Ground-state bootstrap of a Kerr oscillator with two-photon driving

A bosonic mode a has, with no cut-off on the number of quanta,
  H = a†²a² + 2a†a − 3(a†² + a²).
Bound its lowest eigenvalue E₀ on both sides.

Bounds, including derived ones, are rounded outwards (lower ones down, upper ones up). Widths and growth factors come from the printed numbers, and keep two significant digits.

Means are taken in a ground state, averaged over a → −a and complex conjugation, so they are real. The equation of motion is
  [a, H] = 2a†a² − 6a† + 2a
For y(m, n) = ⟨a†ᵐaⁿ⟩, stationarity is the recursion
  2(m − n) y(m + 1, n + 1) + 6n y(m + 1, n − 1) + (m − n)(m + n + 1) y(m, n) − 6m y(m − 1, n + 1) + 3n(n − 1) y(m, n − 2) − 3m(m − 1) y(m − 2, n) = 0
Some of its first cases, as ⟨[O, H]⟩ = 0, are
  O = a²: 4⟨a†a³⟩ + 6⟨a²⟩ − 12⟨a†a⟩ − 6 = 0
  O = a†a³: 4⟨a†²a⁴⟩ + 6⟨a⁴⟩ + 10⟨a†a³⟩ − 18⟨a†²a²⟩ − 18⟨a†a⟩ = 0
  O = a⁴: 8⟨a†a⁵⟩ + 20⟨a⁴⟩ − 24⟨a†a³⟩ − 36⟨a²⟩ = 0
  O = a†a⁵: 8⟨a†²a⁶⟩ + 6⟨a⁶⟩ + 28⟨a†a⁵⟩ − 30⟨a†²a⁴⟩ − 60⟨a†a³⟩ = 0
No operator lowers the ground energy, so ⟨O†[H, O]⟩ ≥ 0:
  O = a: −2⟨a†²a²⟩ + 6⟨a²⟩ − 2⟨a†a⟩ ≥ 0
  O = a†: 2⟨a†²a²⟩ − 6⟨a²⟩ + 6⟨a†a⟩ + 2 ≥ 0
  O = a†a: 12⟨a²⟩ ≥ 0
  O = a²: −4⟨a†³a³⟩ + 12⟨a†a³⟩ − 6⟨a†²a²⟩ + 6⟨a²⟩ ≥ 0
  O = a†²: 4⟨a†³a³⟩ − 12⟨a†a³⟩ + 30⟨a†²a²⟩ − 30⟨a²⟩ + 48⟨a†a⟩ + 12 ≥ 0

For a short certificate, H equals −4.94 + Σ v†Gv, where the positive pivots of G's Gaussian elimination show that it is a sum of squares:
  v = (a², 1), G = [1, −2.03; −2.03, 4.18], pivots ≈ 1.0, 0.059
    v†Gv = a†²a² − 2.03(a†² + a²) + 4.18
  v = (a, a†), G = [1.24, −0.97; −0.97, 0.76], pivots ≈ 1.2, 0.0012
    v†Gv = −0.97(a†² + a²) + 2a†a + 0.76
So E₀ ≥ −4.94.

By themselves, squares O†O with O above degree 2 add nothing, since their leading terms can't cancel. They count in the rows that impose both ⟨O†O⟩ ≥ 0 and ⟨O†[H, O]⟩ ≥ 0. The table has the least and greatest ⟨H⟩ that the constraints allow, for all O up to a degree, from exactly checked semidefinite duals. The width between them is relative to 0.343, the best upper bound's gain over the best coherent state, whose energy is about −4.

constraints | free moments | lower | upper | width | seconds
squares only | 5 | −4.878 | none | — | 0.02
both, degree 2 | 5 | −4.878 | −2.906 | 5.7 | 0.03
both, degree 3 | 7 | −4.354 | −4.129 | 0.66 | 0.04
both, degree 4 | 9 | −4.343319 | −4.213 | 0.38 | 0.06
both, degree 5 | 11 | −4.343292706 | −4.343292686 | 5.8×10⁻⁸ | 0.1

A trial state with 70 oscillator states gives E₀ ≤ −4.343292705. With constraints left out at degree 4, each bound's distance from the opposite end of the best interval, [−4.343292706, −4.343292705], grows by the factor in brackets:

restriction | lower | upper
O above degree 2 only annihilates | −4.586 (×9200) | −4.106 (×1.8)
O above degree 2 has at most one creation operator | −4.3471 (×140) | −4.177 (×1.3)
⟨O†[H, O]⟩ ≥ 0 only to degree 3, stationarity kept | −4.343319 (×1.0) | −4.213 (×1.0)
⟨O†O⟩ only to degree 3 | −4.3449 (×61) | −4.170 (×1.3)

With ⟨H⟩ at most the trial state's energy, the constraints bound other means, beside uncertified values.

mean of | certified at degree 4 | an optimum with squares only
a†a | [1.62190, 1.62201] | 1.59
a†²a² | [3.60732, 3.60749] | 4.12
a†² + a² | [3.73148, 3.73160] | 4.06

The best coherent state, rounded to a = 1.4, gives E₀ ≤ −3.998. On the Fock states |0⟩, |2⟩, |4⟩, |6⟩, |8⟩,
  H = [0, −3√2, 0, 0, 0; −3√2, 6, −6√3, 0, 0; 0, −6√3, 20, −3√30, 0; 0, 0, −3√30, 42, −6√14; 0, 0, 0, −6√14, 72],
and the vector (0.98, 1, 0.59, 0.25, 0.07) gives E₀ ≤ −4.323. The ratio ⟨a†²a²⟩/⟨a†a⟩² is in [1.3711, 1.3714], so the quanta are bunched. The variance of i(a† − a) is in [0.5122, 0.5126], below the vacuum's 1.